Casimir bounds for Mn₆ as a doubly bridged pair of triangles

Sites 1, 6 are Mn⁴⁺ (s = 3/2); sites 2, 3, 4, 5 are Mn³⁺ (s = 2). H = Σ J Sᵢ·Sⱼ over 8 bonds (model values, cm⁻¹):
J = 40 on 1–2, 1–3, 4–6, 5–6
J = 20 on 2–3, 4–5
J = 4 on 2–5, 3–4
Bound E₀, the lowest of its 10,000 energies, by splitting H into solvable pieces.

Bounds are rounded outwards (lower ones down, upper ones up). Gaps, the slack and its shares come from the printed numbers.

If H is a sum of pieces, E₀ is at least the sum of their lowest eigenvalues. S(A) sums the spins on the sites A, so S(A)² = Σ s(s+1) + 2Σ Sᵢ·Sⱼ. Two such spins of sizes a and b, coupled to c (written a ⊗ b → c), have S(A)·S(B) = [c(c+1) − a(a+1) − b(b+1)]/2. Images are under the 4 symmetries generated by (2 3)(4 5) and (1 6)(2 4)(3 5).

Minimizing each bond, E₀ ≥ −4×40×(3/2)×(2 + 1) − 2×20×2×(2 + 1) − 2×4×2×(2 + 1) = −1008. That would need S₂·S(1,3,5) = −4.5 − 2×6 = −16.5, below its minimum −13.

A star is a site with some of its neighbours. A linear program shares the couplings among stars:
  2 S₂·S(1,3,5) ≥ −2×2×(11/2 + 1) = −26; likewise S₃·S(1,2,4), S₄·S(3,5,6) and S₅·S(2,4,6)
  30 S₁·S(2,3) ≥ −30×(3/2)×(4 + 1) = −225; likewise S₆·S(4,5)
  8 S₂·S(1,3) ≥ −8×2×(7/2 + 1) = −72; likewise S₃·S(1,2), S₄·S(5,6) and S₅·S(4,6)
Pairs in several pieces get their full J: 30 + 8 + 2 = 40 on 1–2; 2×8 + 2×2 = 20 on 2–3; 2×2 = 4 on 2–5 (and pairs equivalent by symmetry). So E₀ ≥ −4×26 − 2×225 − 4×72 = −842. No weights do better: ⟨Sᵢ·Sⱼ⟩ = −3.75 on 1–2, 1–3, 4–6, 5–6; −5.25 on 2–3, 4–5; −4 on 2–5, 3–4 obeys all such inequalities at this energy. But it makes S(1,2,3)² = 15.75 + 2×(−2×3.75 − 5.25) = −9.75, below its minimum 0.75.

Adding triangles:
  18 S₁·S(2,3) ≥ −18×(3/2)×(4 + 1) = −135; likewise S₆·S(4,5)
  10 S(1,2,3)² ≥ 10×(1/2)×(3/2) = 7.5; likewise S(4,5,6)²
  2 S₂·S(1,5) ≥ −2×2×(7/2 + 1) = −18; likewise S₃·S(1,4), S₄·S(3,6) and S₅·S(2,6)
Pairs in several pieces get their full J: 20 + 18 + 2 = 40 on 1–2; 2×2 = 4 on 2–5 (and pairs equivalent by symmetry). Subtract the squares' s(s+1) terms, 20×3.75 + 40×6 = 315. So E₀ ≥ −2×135 + 2×7.5 − 4×18 − 315 = −642. Bicliques such as S(2,4)·S(3,5) gain nothing.

S(A)², S(B)² and S(A)·S(B) commute, so mixed pieces are solvable too, bonded or not:
  1.6 S₁·S(2,3,6) + 0.25 S(2,3,6)² is least at 3/2 ⊗ 9/2 → 3: 1.6×(−8.25) + 0.25×24.75 = −7.0125 [2 images]
  2 S(1,2)·S(3,5) + 2 S(1,2)² + 0.4 S(3,5)² is least at 3/2 ⊗ 3 → 3/2: 2×(−6) + 2×3.75 + 0.4×12 = 0.3 [4 images]
  −1.6 S(1,2)·S(4,6) + 0.65 S(1,2)² + 0.65 S(4,6)² is least at 1/2 ⊗ 1/2 → 1: −1.6×0.25 + 0.65×0.75 + 0.65×0.75 = 0.575 [2 images]
  31.1 S₁·S(2,3) + 7.55 S(2,3)² is least at 3/2 ⊗ 3 → 3/2: 31.1×(−6) + 7.55×12 = −96 [2 images]
  −0.9 S₁·S(4,5) + 0.2 S(4,5)² is least at 3/2 ⊗ 3 → 9/2: −0.9×4.5 + 0.2×12 = −1.65 [2 images]
Pairs in several pieces get their full J: 31.1 + 4 + 2 + 1.6 + 1.3 = 40 on 1–2; 2 + 0.5 − 0.9 − 1.6 = 0 on 1–4; 2×1.6 − 2×1.6 = 0 on 1–6; 15.1 + 2×2 + 0.5 + 0.4 = 20 on 2–3; 2×0.8 − 1.6 = 0 on 2–4; 2×2 = 4 on 2–5 (and pairs equivalent by symmetry). Subtract the squares' s(s+1) terms, 11.1×3.75 + 45.8×6 = 316.425. So E₀ ≥ −2×7.0125 + 4×0.3 + 2×0.575 − 2×96 − 2×1.65 − 316.425 = −523.4.

Any state's mean energy bounds E₀ from above. A collinear state with 2, 3, 6 down frustrates 2–3, 4–5 and gives −4×120 − 2×16 + 2×80 = −352. In a coupled state Sᵢ acts as gᵢS(A) (projection theorem), with g = 1 at first. Joining A to B adds the energy K times the product S(A)·S(B), where K = Σ J gᵢgⱼ over the bonds between them:
  S₄ with S₅, 2 ⊗ 2 → 3: product (12 − 6 − 6)/2 = 0, K = 20, energy 0; g scales by 1/2 and 1/2.
  S₂ with S₃, 2 ⊗ 2 → 3: product (12 − 6 − 6)/2 = 0, K = 20, energy 0; g scales by 1/2 and 1/2.
  S(4,5) with S₆, 3 ⊗ 3/2 → 3/2: product (3.75 − 12 − 3.75)/2 = −6, K = 2×40×(1/2) = 40, energy −240; g scales by (12 − 6)/3.75 = 8/5 and −3/5.
  S₁ with S(2,3), 3/2 ⊗ 3 → 3/2: product (3.75 − 3.75 − 12)/2 = −6, K = 2×40×(1/2) = 40, energy −240; g scales by (3.75 − 6)/3.75 = −3/5 and 8/5.
  S(1,2,3) with S(4,5,6), 3/2 ⊗ 3/2 → 0: product (0 − 3.75 − 3.75)/2 = −3.75, K = 2×4×(4/5)×(4/5) = 5.12, energy −19.2.
So E₀ ≤ −2×240 − 19.2 = −499.2, with S = 0.

method | certified E₀ | relative gap to −510.15
8 bonds | ≥ −1008.00 | 97.6%
+ 18 stars | ≥ −842.00 | 65%
+ 2 triangles | ≥ −642.00 | 26%
+ 1 biclique | ≥ −642.00 | 26%
12 pieces as above | ≥ −523.40 | 2.6%
best mixed pieces found (<0.1 s) | ≥ −523.21 | 2.6%
SDP, ⟨O†O⟩ ≥ 0 for O linear in the spins (6 moments, <0.1 s) | ≥ −588.01 | 15%
SDP, O quadratic (45 moments, <0.1 s) | ≥ −519.21 | 1.8%
collinear | ≤ −352.00 | 31%
coupled | ≤ −499.20 | 2.1%
diagonalization (blocks ≤ 216, <0.1 s) | −510.16 to −510.15 | 0

Uncertified ⟨Sᵢ·Sⱼ⟩, averaged over images, in the ground state (coupled state in brackets): −2.81 (−3.00) on 1–2, −0.69 (0.00) on 2–3, −4.08 (−2.40) on 2–5. The last split's slack, −510.15 + 523.4 = 13.25, divides among its pieces by how far their means in that state (from unrounded correlations) exceed their minima:
piece | mean | minimum | share with images
−1.6 S(1,2)·S(4,6) + 0.65 S(1,2)² + 0.65 S(4,6)² | 2.42 | 0.575 | 28%
2 S(1,2)·S(3,5) + 2 S(1,2)² + 0.4 S(3,5)² | 1.10 | 0.3 | 24%
31.1 S₁·S(2,3) + 7.55 S(2,3)² | −94.74 | −96 | 19%
1.6 S₁·S(2,3,6) + 0.25 S(2,3,6)² | −5.96 | −7.0125 | 16%
−0.9 S₁·S(4,5) + 0.2 S(4,5)² | −0.78 | −1.65 | 13%

Diagonalization finds S = 0 for the ground state. It puts other total spins, led by 1, above −502.73, so at least 7.42 cm⁻¹ higher.